The lowest [3,1]G° level of four electrons on a many-valley donor of charge 18, by projecting the repulsion

In an isotropic effective-mass model, four electrons with spin and valley labels are bound to a fixed charge Z = 18. In the continuum and in effective hartree, H = Σᵢ(pᵢ²/2 − 18/rᵢ) + Σᵢ<ⱼ 1/rᵢⱼ. The sector [3,1]G° has an orbital function of Young symmetry [3,1] (three electrons can share an orbital, but not four), L = 4 and odd parity, with multiplets at E₁ ≤ E₂ ≤ …. Enclose E₁.

Bounds and ranges are rounded outwards (lower ends down, upper ends up), with the blocks' levels rounded down. The shares kept and each step's gap come from the printed numbers.

Without repulsion the orbitals lie at −162/n², and [3,1]G° begins with 1s²2p5g (two levels) at −370.98. So E₁ ≥ −370.98. As Z → ∞ the lowest level becomes 1s²2p5g. The hydrogenic Slater integrals of 1s²2p5g, in units of Z, are F⁰ = 5/8 for 1s²; F⁰ = 59/243, G¹ = 112/2187 for 1s2p; F⁰ = 0.04000, G⁴ = 325/3265173504 for 1s5g; F⁰ = 0.03999, F² = 0.002634, G³ = 1.267×10⁻⁴, G⁵ = 8.897×10⁻⁵ for 2p5g.

For a projector P on pair functions, Cauchy–Schwarz gives 1/r₁₂ ≥ P(P r₁₂ P)⁻¹P (Bazley). With a single function this replaces ⟨1/r₁₂⟩ by 1/⟨r₁₂⟩. At Z = 18 the six pairs of 1s²2p5g [3,1]G° are:
pair | number | ⟨1/r₁₂⟩ | ⟨r₁₂⟩ | share kept
1s² [2]S | 1 | F⁰ = 11.25 | 0.1215 | 73%
1s2p [1,1]P° | 1.5000 | F⁰ − G¹/3 = 4.063 | 0.2990 | 82%
1s2p [2]P° | 0.5000 | F⁰ + G¹/3 = 4.678 | 0.2838 | 75%
1s5g [1,1]G | 0.1667 | F⁰ − G⁴/9 = 0.7200 | 1.530 | 91%
1s5g [2]G | 1.8333 | F⁰ + G⁴/9 = 0.7200 | 1.530 | 91%
2p5g [1,1]G° | 0.3333 | F⁰ − F²/5 + G³/21 − G⁵/33 = 0.7104 | 1.554 | 91%
2p5g [2]G° | 0.6667 | F⁰ − F²/5 − G³/21 + G⁵/33 = 0.7103 | 1.554 | 91%
Summed over pairs, that keeps 17.0 of a repulsion of 21.8.

Let P cover all pairs from 1s, 2p, 5g, so that an electron outside this set feels no repulsion. Lower all omitted orbitals of each l to the first of them, written for instance ≥6g (Fox). This comparison Hamiltonian splits into blocks. The inner block, with all four in the set, has 22 states, starting at −353.992. The others have infinitely degenerate levels. Here are the lowest few, one for each symmetry of the core, which is named by its largest component:
1s²2p [2,1]P° + ≥6g: −349.462 − 162/36 ≥ −353.962
1s²2p [3]P° + ≥6g: −349.194 − 162/36 ≥ −353.694
1s² [2]S + ≥3d, ≥4f: −315.741 − 162/9 − 162/16 ≥ −343.866
1s²5g [2,1]G + ≥3p: −320.914 − 162/9 ≥ −338.914
No such block undercuts −353.992, so E₁ ≥ −353.992.

Next we add hydrogenic shells or compact orbitals r^(l+j) exp(−36r), j = 0, 1, …, whose one-electron levels are also replaced by lower bounds. Compact (1,1) means one s and one p in all. At each step E₁ lies above the lesser of the two block columns, and below full CI in the same orbitals, all verified in interval arithmetic. Gaps are relative to 21.182, the best CI energy's rise above −370.98, and times leave out the integrals and the other moves.
step | added | states | inner block's lowest level | lowest other block | CI | gap | seconds | other moves tried, and their gaps
1 | 1s, 2p, 5g | 22 | −353.992 | [2,1]P° + ≥6g at −353.962 | −349.146 | 23% | 0.2 | –
2 | compact (1,1) | 84 | −351.669 | [2,1]P° + ≥6g at −351.640 | −349.237 | 11% | 0.06 | 3p, 6g: 20%
3 | compact (2,2,1) | 510 | −350.866 | [2,1]P° + ≥6g at −350.835 | −349.369 | 7.1% | 0.3 | 3p, 6g: 8.7%
4 | 3p, 6g | 2064 | −350.682 | [2,1]P° + ≥7g at −349.460 | −349.703 | 4.6% | 0.5 | compact (3,3,2,1): 4.8%
5 | compact (3,3,2,1) | 8996 | −350.354 | [2,1]P° + ≥7g at −349.132 | −349.763 | 2.8% | 2.6 | 4p, 7g: 4.2%
6 | compact (5,4,3,2) | 28092 | −350.198 | [2,1]P° + ≥7g at −348.975 | −349.798 | 1.9% | 6.0 | 4p, 7g: 2.5%
Thus −350.198 ≤ E₁ ≤ −349.798, from step 6.

These diagnostics are uncertified, and use unrounded values. The last CI state's repulsion of 20.5 comes mainly from the pair symmetries below. The fourth column is the share that the projection misses in each step's own CI state. The last is how far the lowest inner level, whichever state that then is, falls if this symmetry's repulsion is dropped.
symmetry | pairs | repulsion | missed at steps 1–6 | fall
[2]S | 1.00 | 10.9 | 27%, 6.6%, 3.3%, 3.3%, 2.4%, 1.9% | 10.9
[1,1]P° | 1.50 | 5.64 | 18%, 11%, 5.4%, 3.7%, 1.5%, 0.64% | 5.69
[2]P° | 0.50 | 2.13 | 25%, 15%, 6.8%, 5.1%, 2.3%, 1.5% | 7.95
[2]G | 1.83 | 1.10 | 9.2%, 9.2%, 9.2%, 1.5%, 1.5%, 1.5% | 1.24
[2]G° | 0.67 | 0.395 | 9.4%, 9.4%, 9.4%, 2.1%, 2.1%, 2.1% | 0.501
[1,1]G° | 0.33 | 0.198 | 9.4%, 9.4%, 9.4%, 2.2%, 2.2%, 2.2% | 0.353
In all 0.31 is missed, 67% of it in [2]S pairs, against a last gap of 0.400. Traces aside, the CI state (in brackets, the inner block's) has 2.000 (2.000) s, 1.000 (1.000) p and 1.000 (1.000) g electrons, and in unscreened orbitals it includes 89.1% (92.1%) 1s²2p5g, 9.7% (6.4%) 1s²2p6g and 0.88% (0.78%) 1s²3p5g.

A core with L = 0 and even parity can't couple with a free electron to G°. The [3,1]G° continuum starts at the lowest [2,1]P° level of three electrons, which a separate calculation puts in [−345.35, −345.34]. So E₁ is bound by 4.44 to 4.86. With the inner block's next level in place of its lowest, the lower bound on E₂ first clears −349.798 at step 5, with −349.754, and reaches −349.572 at step 6, which proves E₂ − E₁ ≥ 0.226.

Beyond first order, Δ = E₁ + (229/200)Z² − 1.21299Z lies in [−1.052, −0.651]. Projection and CI at other charges give:
Z = 6 (1s, 2p, 3d, 5g–7g + 14 compact): E₁ in [−34.874, −34.481], Δ in [−0.932, −0.538]
Z = 10 (1s, 2p–3p, 5g–8g + 14 compact): E₁ in [−103.261, −103.047], Δ in [−0.891, −0.676]